Which excitation classes a density-matrix bound needs: singlet m-benzyne (C₆H₄), (10e, 10o)

The model geometry, chosen for the singlet, is planar C2v, with these bond lengths in Å: C1–C2, C2–C3 1.35; C1–C6, C3–C4 1.36; C4–C5, C5–C6 1.39; C2–H1 1.07; C4–H2, C6–H4 1.08; C5–H3 1.08. Angles: C3–C4–C5 114°, C6–C5–C4 112°, H2–C4–C5 124°. H is the Coulomb Hamiltonian of 10 electrons in the 10 natural orbitals of a ¹A₁ CASSCF/cc-pVDZ solution, with 15 inner orbitals (9 a₁, 6 b₂) kept full. This finite model is defined by its integrals in double precision, and its lower bounds say nothing about the continuum.

Orbitals (C2v labels; main atomic weights):
1 (a₁): σ(C5–H3); H3 1s 44%, C5 2p 40%
2 (b₁): π(C–C); C4/C5/C6 2p 48%, C1/C3 2p 37%
3 (a₂): π(C3–C4, C1–C6); C4/C6 2p 57%, C1/C3 2p 42%
4 (b₁): π(C–C); C2 2p 35%, C5 2p 30%, C4/C6 2p 19%
5 (a₁): nonbonding; C1/C3 2p 84%, C1/C3 2s 10%
6 (b₂): nonbonding; C1/C3 2p 88%
7 (b₁): π*(C–C); C5 2p 38%, C2 2p 30%, C1/C3 2p 16%
8 (a₂): π*(C3–C4, C1–C6); C1/C3 2p 57%, C4/C6 2p 42%
9 (b₁): π*(C–C); C4/C6 2p 34%, C1/C3 2p 32%, C2 2p 19%
10 (a₁): σ*(C5–H3); H3 1s 54%, C5 2p 25%

The determinant Φ with occupations |2222200000⟩ lies at −229.3715 hartree. E is H's lowest singlet eigenvalue, in millihartree (mEh) from there, and −E will be called the correlation energy. If operators are sorted by whether each index is filled or empty in Φ, which classes tighten the lower bound?

Energy bounds are rounded outwards (lower ones down, upper ones up). The gaps and percentages that follow come from the printed numbers.

⟨H⟩ is linear in the one- and two-electron density matrices (the moments), so its minimum under conditions that every state obeys is a lower bound, here certified in interval arithmetic. The minimizing moments are called the optimum. With annihilators a, occupations n = a†a and their total N, ⟨B†B⟩ ≥ 0 for any linear combination B of monomials aa (D), a†a† (Q) or a†a (G). For aaa (T1) or a†aa (T2), the three-electron terms cancel in ⟨B†B + BB†⟩ ≥ 0. The moments are spin-invariant, and obey the sum rules ⟨X(N − 10)⟩ = ⟨XS_z⟩ = 0 for X = 1 or a†a.

Full CI (4,960 ¹A₁ functions) gives a state Ψ with the leading weights |2222200000⟩ 0.838, |2222020000⟩ 0.046, |2220202000⟩ 0.017, |2211201100⟩ 0.016, |2202200200⟩ 0.016, |2121201010⟩ 0.0099 and occupations 1.981, 1.964, 1.917, 1.916, 1.874, 0.125, 0.088, 0.082, 0.033, 0.018. Ψ proves E ≤ −147.826 and is numerically exact, so a lower bound's gap to that is its own slack. DQG gives E ≥ −176.1 in 0.3 s, a gap of 28.274 mEh, or 19% of the correlation energy.

Write o for an annihilator on the filled orbitals 1, 2, 3, 4 and 5, and v for one on the empty 6, 7, 8, 9 and 10. The column Φ has ⟨B†B⟩, or ⟨B†B + BB†⟩, in Φ for a monomial B on distinct spin orbitals. Moments are uncertified. Barring one class of monomials from the B of DQG gives:
class | monomials | Φ | E ≥ without it | factor on the gap
oo (D) | C(10,2) = 45 | 1 | −181.5 | ×1.19
ov (D) | 10×10 = 100 | 0 | −179.1 | ×1.11
vv (D) | C(10,2) = 45 | 0 | −181.5 | ×1.19
o†o† (Q) | C(10,2) = 45 | 0 | −181.4 | ×1.19
o†v† (Q) | 10×10 = 100 | 0 | −178.6 | ×1.09
v†v† (Q) | C(10,2) = 45 | 1 | −181.3 | ×1.18
o†o (G) | 10×10 = 100 | 0 | −1177 | ×36.4
o†v (G) | 10×10 = 100 | 0 | −730 | ×20.6
v†o (G) | 10×10 = 100 | 1 | −651 | ×17.8
v†v (G) | 10×10 = 100 | 0 | −1282 | ×40.1

Without vv, the optimum violates D, for example on orbitals 5, 6 [nonbonding] and 8 [π*(C3–C4, C1–C6)]. Take B₁ = a₅↓a₅↑, B₂ = a₆↓a₆↑ and B₃ = a₈↓a₈↑.
rounded mean of | Ψ | optimum
B₁†B₁ = n₅↑n₅↓ | 0.927 | 0.917
B₂†B₂ = n₆↑n₆↓ | 0.053 | 0.053
B₃†B₃ = n₈↑n₈↓ | 0.021 | 0.025
B₁†B₂ = a†₅↑a†₅↓a₆↓a₆↑ | −0.219 | −0.223
B₁†B₃ = a†₅↑a†₅↓a₈↓a₈↑ | −0.015 | −0.083
B₂†B₃ = a†₆↑a†₆↓a₈↓a₈↑ | 0.004 | −0.008
For B = B₁ + 3B₂ + 2B₃, the last column gives ⟨B†B⟩ = 0.917 + 9×0.053 + 4×0.025 − 6×0.223 − 4×0.083 − 12×0.008 = −0.272, against 0.162 in Ψ.

Without o†o†, the optimum violates Q, for example on orbitals 3 [π(C3–C4, C1–C6)] and 5, 6 [nonbonding]. Take B₁ = a†₆↑a†₆↓, B₂ = a†₅↑a†₅↓ and B₃ = a†₃↑a†₃↓.
rounded mean of | Ψ | optimum
B₁†B₁ = (1−n₆↑)(1−n₆↓) = 1 − n₆↑ − n₆↓ + n₆↑n₆↓ | 0.927 | 0.918
B₂†B₂ = (1−n₅↑)(1−n₅↓) = 1 − n₅↑ − n₅↓ + n₅↑n₅↓ | 0.053 | 0.053
B₃†B₃ = (1−n₃↑)(1−n₃↓) = 1 − n₃↑ − n₃↓ + n₃↑n₃↓ | 0.021 | 0.020
B₁†B₂ = a₆↓a₆↑a†₅↑a†₅↓ = a†₅↑a†₅↓a₆↓a₆↑ | −0.219 | −0.223
B₁†B₃ = a₆↓a₆↑a†₃↑a†₃↓ = a†₃↑a†₃↓a₆↓a₆↑ | −0.007 | −0.058
B₂†B₃ = a₅↓a₅↑a†₃↑a†₃↓ = a†₃↑a†₃↓a₅↓a₅↑ | 0.004 | −0.013
For B = B₁ + 3B₂ + 2B₃, the last column gives ⟨B†B⟩ = 0.918 + 9×0.053 + 4×0.020 − 6×0.223 − 4×0.058 − 12×0.013 = −0.251, against 0.194 in Ψ.

Without v†v, the optimum violates G, for example on orbitals 3 [π(C3–C4, C1–C6)], 7 [π*(C–C)], 8 [π*(C3–C4, C1–C6)] and 9 [π*(C–C)]. Take B₁ = a†₃↑a₈↑ and B₂ = a†₇↓a₉↓.
rounded mean of | Ψ | optimum
B₁†B₁ = (1−n₃↑)n₈↑ = n₈↑ − n₃↑n₈↑ | 0.025 | 0.211
B₂†B₂ = (1−n₇↓)n₉↓ = n₉↓ − n₇↓n₉↓ | 0.016 | −0.024
B₁†B₂ = a†₈↑a₃↑a†₇↓a₉↓ = −a†₇↓a†₈↑a₉↓a₃↑ | −0.001 | 0.411
The last column's −0.024 for B₂ is already impossible, and the cross term makes it worse. For B = B₁ − B₂, ⟨B†B⟩ = 0.211 − 0.024 − 2×0.411 = −0.635, against 0.043 in Ψ.

Now add one three-index class to DQG. An eigenvalue is the least value of a condition's mean square over B with coefficients of norm 1, here at the DQG optimum (– if above −10⁻⁵).
class | monomials | Φ | eigenvalue | E ≥ | gap closed
ooo (T1) | C(10,3) = 120 | 1 | – | −176.1 | 0%
oov (T1) | C(10,2)×10 = 450 | 0 | −0.011 | −171.0 | 18%
ovv (T1) | 10×C(10,2) = 450 | 0 | −0.016 | −170.7 | 19%
vvv (T1) | C(10,3) = 120 | 1 | – | −176.1 | 0%
o†oo (T2) | 10×C(10,2) = 450 | 0 | −0.0050 | −176.0 | 0.4%
o†ov (T2) | 10×10×10 = 1000 | 0 | −0.015 | −169.9 | 22%
o†vv (T2) | 10×C(10,2) = 450 | 1 | – | −176.1 | 0%
v†oo (T2) | 10×C(10,2) = 450 | 1 | – | −176.1 | 0%
v†ov (T2) | 10×10×10 = 1000 | 0 | −0.016 | −169.6 | 23%
v†vv (T2) | 10×C(10,2) = 450 | 0 | −0.0058 | −175.9 | 0.7%

Within v†ov, the DQG optimum violates T2, for example on orbitals 4 [π(C–C)], 8 [π*(C3–C4, C1–C6)] and 9 [π*(C–C)]. Take B₁ = a†₉↓a₈↑a₄↑ and B₂ = a†₈↓a₉↑a₄↑ (braces are anticommutators).
rounded mean of | Ψ | DQG
{B₁†, B₁} = n₄↑n₈↑(1−n₉↓) + (1−n₄↑)(1−n₈↑)n₉↓ = n₉↓ + n₄↑n₈↑ − n₄↑n₉↓ − n₈↑n₉↓ | 0.024 | 0.016
{B₂†, B₂} = n₄↑(1−n₈↓)n₉↑ + (1−n₄↑)n₈↓(1−n₉↑) | 0.008 | 0.002
{B₁†, B₂} = −[n₄↑ + (1−n₄↑)]a†₈↑a†₈↓a₉↓a₉↑ = −a†₈↑a†₈↓a₉↓a₉↑ | −0.007 | −0.011
In the last column the cross term's size exceeds the Cauchy–Schwarz limit √(0.016×0.002) = 0.006. For B = B₁ + 2B₂, ⟨B†B + BB†⟩ = 0.016 + 4×0.002 − 4×0.011 = −0.020, against 0.028 in Ψ. Alone, this 2×2 block gains next to nothing.

Two classes in the same B also bring their cross terms. The best six of the 21 pairs within T1 or T2:
pair | their separate shares | E ≥ | gap closed
o†ov with v†ov | 22% and 23% | −164.63 | 41%
oov with ovv | 18% and 19% | −165.21 | 39%
o†vv with v†ov | 0% and 23% | −165.52 | 37%
o†oo with v†ov | 0.4% and 23% | −165.78 | 36%
o†ov with v†vv | 22% and 0.7% | −166.02 | 36%
o†ov with v†oo | 22% and 0% | −166.31 | 35%

Across o†ov and v†ov, the DQG optimum violates T2, for example on orbitals 3 [π(C3–C4, C1–C6)], 4 [π(C–C)] and 5, 6 [nonbonding]. Take B₁ = a†₆↓a₆↑a₃↓ and B₂ = a†₄↑a₆↑a₅↑.
rounded mean of | Ψ | DQG
{B₁†, B₁} = n₃↓n₆↑(1−n₆↓) + (1−n₃↓)(1−n₆↑)n₆↓ = n₆↓ + n₃↓n₆↑ − n₃↓n₆↓ − n₆↑n₆↓ | 0.0088 | 0.0075
{B₂†, B₂} = (1−n₄↑)n₅↑n₆↑ + n₄↑(1−n₅↑)(1−n₆↑) | 0.0013 | 0.0014
{B₁†, B₂} = −[n₆↑ + (1−n₆↑)]a†₃↓a†₄↑a₆↓a₅↑ = −a†₃↓a†₄↑a₆↓a₅↑ | −0.0001 | 0.0059
In the last column the cross term's size exceeds the Cauchy–Schwarz limit √(0.0075×0.0014) = 0.0032. For B = B₁ − B₂, ⟨B†B + BB†⟩ = 0.0075 + 0.0014 − 2×0.0059 = −0.0029, against 0.0103 in Ψ. Alone, this 2×2 block gains next to nothing.

Across oov and ovv, the DQG optimum violates T1, for example on orbitals 3 [π(C3–C4, C1–C6)], 4 [π(C–C)], 5, 6 [nonbonding] and 7 [π*(C–C)]. Take B₁ = a₆↓a₆↑a₃↑, B₂ = a₇↑a₆↑a₅↓ and B₃ = a₇↑a₄↓a₃↑.
rounded mean of | Ψ | DQG
{B₁†, B₁} = n₃↑n₆↑n₆↓ + (1−n₃↑)(1−n₆↑)(1−n₆↓) = 1 − n₃↑ − n₆↑ − n₆↓ + n₃↑n₆↑ + n₃↑n₆↓ + n₆↑n₆↓ | 0.0829 | 0.0688
{B₂†, B₂} = n₅↓n₆↑n₇↑ + (1−n₅↓)(1−n₆↑)(1−n₇↑) | 0.0085 | 0.0060
{B₃†, B₃} = n₃↑n₄↓n₇↑ + (1−n₃↑)(1−n₄↓)(1−n₇↑) | 0.0058 | 0.0051
{B₁†, B₂} = [n₆↑ + (1−n₆↑)]a†₃↑a†₆↓a₇↑a₅↓ = a†₃↑a†₆↓a₇↑a₅↓ | 0.0136 | 0.0162
{B₁†, B₃} = [n₃↑ + (1−n₃↑)]a†₆↑a†₆↓a₇↑a₄↓ = a†₆↑a†₆↓a₇↑a₄↓ | 0.0000 | 0.0028
{B₂†, B₃} = [n₇↑ + (1−n₇↑)]a†₅↓a†₆↑a₄↓a₃↑ = a†₅↓a†₆↑a₄↓a₃↑ | 0.0001 | −0.0059
For B = B₁ − 3B₂ − 2B₃, the last column gives ⟨B†B + BB†⟩ = 0.0688 + 9×0.0060 + 4×0.0051 − 6×0.0162 − 4×0.0028 − 12×0.0059 = −0.0360, against 0.1022 in Ψ. Alone, this 3×3 block gains next to nothing.

From the best pair, classes are added according to the eigenvalue that they expose at the last optimum.
added | eigenvalue | spin-adapted operators | E ≥ | gap over −E | DQG gap closed | seconds
o†ov, v†ov | −0.018 | 750 | −164.63 | 11% | 41% | 1.6
o†vv | −0.015 | 925 | −160.47 | 8.6% | 55% | 2.4
o†oo | −0.0063 | 1100 | −154.52 | 4.5% | 76% | 3.4
v†vv | −0.0032 | 1275 | −151.30 | 2.4% | 88% | 5.3
v†oo | −0.00039 | 1450 | −149.817 | 1.3% | 93% | 9.3
ooo, oov, ovv, vvv | not calculated | 1900 | −149.817 | 1.3% | 93% | 8.2

With 39% of the operators, o†ov and v†ov bring 44% of what all of T1 and T2 bring.